Rydberg blockade on a 9-site patch of the triangular lattice, at detuning Δ = 1.5

9 atoms sit on a triangular grid of spacing 1 (dots are empty):
 1   2   .
   3   4   5
 6   7   8
   9   .   .
A radius of 1.3 blockades 15 pairs: 1–2, 1–3, 2–3, 2–4, 3–4, 3–6, 3–7, 4–5, 4–7, 4–8, 5–8, 6–7, 6–9, 7–8, 7–9. No such pair may be doubly excited. In units of half the Rabi frequency, H = −Σ σˣᵢ − Δk on the allowed configurations, where k counts excited atoms and Δ = 1.5. Bound the lowest energy E₀.

Bounds, including those on Hψ/ψ, ⟨k⟩ and the cliques' levels, are rounded outwards (lower ones down, upper ones up). Widths come from the printed bounds.

Keeping the blockade only inside the cliques {1,2,3}, {4,5,8}, {6,7,9} enlarges the space, which can only lower the energy. Each clique is then a superatom whose drive grows as √size, with lowest level −(1.5 + √(2.25 + 4×3))/2 > −2.638, so E₀ ≥ −3×2.638 = −7.914.

Off-diagonal elements are ≤ 0, so E₀ ≥ min Hψ/ψ for any ψ > 0 (Barta). The N(k) configurations with k excitations leave at most F(k) atoms free to be excited. Take ψ = 0.88ᵏ. Then Hψ/ψ (last column) is lowest for an excited set that leaves the most free:
k | N | such a set | its free atoms | F | −k/0.88 − 1.5k − 0.88F ≥
0 | 1 | {} | {1…9} | 9 | −7.92
1 | 9 | {1} | {4…9} | 6 | −7.92
2 | 21 | {1,5} | {6,7,9} | 3 | −7.92
3 | 14 | {1,4,6} | {} | 0 | −7.91
So this ψ gives E₀ ≥ −7.92. From above, ψ = 1ᵏ weights the rows by N×1ᵏ ≈ 1, 9, 21, 14. The unrounded weights give ⟨k⟩ ≥ 2.066, so E₀ ≤ −(1.5 + 2/1)⟨k⟩ ≤ −7.23.

Now let ψ be any function of k. Barta gives E₀ ≥ −7.92 if every ratio r(k) = ψ(k+1)/ψ(k) has F(k)r(k) ≤ 7.92 − 1.5k − k/r(k−1). Rounding each down:
  r(0) = 7.92/9 → 0.88
  r(1) = (7.92 − 1.5 − 1/0.88)/6 → 0.88
  r(2) = (7.92 − 3 − 2/0.88)/3 → 0.882
and finally 7.92 − 4.5 − 3/0.882 ≈ 0.019 ≥ 0. This is a tridiagonal eigenproblem with squared off-diagonals (k+1)F(k) = 9, 12, 9. Rayleigh's upper bound replaces F(k) by its mean (k+1)N(k+1)/N(k), giving 9, 2²×21/9 ≈ 9.33, 3²×14/21 ≈ 6.00.

Barta's and Rayleigh's bounds, each optimized separately, with parameters counted after symmetry and widths relative to the 2.9324 that driving provably gains below −4.5:
  ψ(k), from the two tridiagonal eigenvalues (3 parameters): [−7.9124, −7.2508], 23%
  a factor per excited atom (3 parameters): [−7.9124, −7.4018], 17%
  × a function of k (5 parameters): [−7.8172, −7.4042], 14%
  × a factor per free atom (7 parameters): [−7.4891, −7.4317], 2.0%
  × pair factors at distance 2 in the blockade graph (11 parameters): [−7.4485, −7.4323], 0.55%
  eigenvector (all 45 configurations): [−7.4325, −7.4324]

Eigenvectors also give E₀ ≥ −6.917 at Δ = 1.25 and −7.9724 at 1.75. By concavity in Δ, the ground state's ⟨k⟩ lies between 4(7.4324 − 6.917) = 2.0616 and 4(7.9724 − 7.4324) = 2.16. So a measurement finds one of the 14 maximum independent sets with probability ≥ ⟨k⟩ − 2 ≥ 0.0616 (numerically 0.35).